Quantum bond vibrations in butalene, C₆H₄

In a Su–Schrieffer–Heeger model without Coulomb terms, 6 π electrons in all, each of spin ½, move on 6 carbon atoms, bonded along 1–2–3–4–5–6–1, 3–6. The one-electron matrix h has −t on each of the 7 bonds, and each t is the coordinate of its own untruncated oscillator, with the potential (t − 1)²/κ and the quantum ω. In units of an unstrained bond's hopping, κ = 1 and ω = 0.05. Enclose the ground energy E, counted from the free oscillators' zero-point energy.

Bounds are rounded outwards (lower ones down, upper ones up), and both terms of a bond's energy are rounded so as to lower it. The tables' gaps come from the printed numbers.

At t = 1, det(x + h) = (x − 1)(x + 1)(x² − 2x − 1)(x² + 2x − 1). The occupied Hückel levels are −2.414, −1.000, −0.414, which before rounding give −7.657. A Lewis structure that doubles 1–6, 2–3, 4–5, at t = 2, gives E ≤ −3·3 = −9.

At any geometry the electrons' energy is at least −tr|X|, with X = h − μ, and tr|X| ≤ tr(A + XA⁻¹X)/2 for every matrix A > 0. That is quadratic in the t's, so H lies above a set of softened harmonic oscillators. For μ = 0 and a diagonal A, each atom adds −A/2. A bond gains −ct², with c the mean of 1/A on its two atoms, and its ground energy is −c/(1 − κc) + (ω/2)(√(1 − κc) − 1).
A = 2.5, as in McClelland's bound, gives E ≥ −6·1.25 − 7(0.6667 + 0.0057) = −12.2068. Better, take A = 2.4 on the four atoms with two bonds and 2.8 on the two atoms with three bonds:
two bonds of type 2–2: c = 5/12, 1 − κc = 7/12, energy −0.7143 − 0.006
four bonds of type 2–3: c = 65/168, 1 − κc = 103/168, energy −0.6311 − 0.0055
one bond of type 3–3: c = 5/14, 1 − κc = 9/14, energy −0.5556 − 0.005
So E ≥ −(4·2.4 + 2·2.8)/2 − 2·0.7203 − 4·0.6366 − 1·0.5606 = −12.1476.

From above, relaxing the bonds to t = 1 + κp, with p the bond order, moves the levels to −3.64, −1.57, −1.22, at an elastic cost of 2.638. From the unrounded levels, that determinant gives E ≤ −10.231, and mixing in states with one phonon and one electron–hole pair gives E ≤ −10.246 (20 ms). The unrounded levels' HOMO–LUMO gap goes from 0.828 to 2.435. The tables give upper minus lower bound relative to the upper bound's gain over Hückel, here 2.589. The choice A = |X|, with μ at the Fermi level, makes the inequality exact at one geometry. At the relaxed one its diagonal is 2.09, 2.09, 2.25, 2.09, 2.09, 2.25. The first two rows are worked above, and each later bound is a separate certificate with a full matrix A.
A | E ≥ | gap
a number | −12.2068 | 76%
by number of bonds | −12.1476 | 73%
|X| with every t ≈ 1.54 | no bound: the oscillators are unstable | undefined
|X| at the relaxed geometry | −10.295 | 1.9%
optimized (6 ms) | −10.295 | 1.9%

At the relaxed geometry the comparison potential touches the true one and is convex, so for classical nuclei that geometry is the global minimum (to 10⁻⁶ in energy). The optimized A leaves frequencies of 0.45, 0.53, 0.63, 0.65, 0.67, 0.74, 0.82 times ω. Against the determinant it loses 0.064, 0.40% of that in the potential's minimum and 99.60% in zero-point energy, while the phonon admixture gains 0.015. Uncertified:
bonds | Hückel p | relaxed t | mean t in the lower bound
1–2, 4–5 | 0.50 | 1.57 | 1.57
1–6, 2–3, 3–4, 5–6 | 0.71 | 1.70 | 1.69
3–6 | 0 | 0.85 | 0.86

one change | range of relaxed t | E ≥, relaxed A | E ≥, optimized A | E ≤ | gap
ω = 0.03 | as above | −10.270 | −10.270 | −10.240 | 1.2%
ω = 0.3 | as above | −10.612 | −10.603 | −10.311 | 11%
ω = 0.5 | as above | −10.865 | −10.840 | −10.357 | 18%
ω = 1 | as above | −11.497 | −11.404 | −10.451 | 34%
κ = 0.1 | 1.00 to 1.07 | −7.9181 | −7.9181 | −7.9102 | 3.1%
κ = 0.2 | 0.99 to 1.14 | −8.180 | −8.180 | −8.164 | 3.2%
κ = 0.3 | 0.98 to 1.21 | −8.442 | −8.442 | −8.420 | 2.9%
κ = 1.2 | 0.79 to 1.84 | −10.832 | −10.832 | −10.777 | 1.8%
κ = 1.5 | 0.69 to 2.04 | −11.643 | −11.643 | −11.580 | 1.6%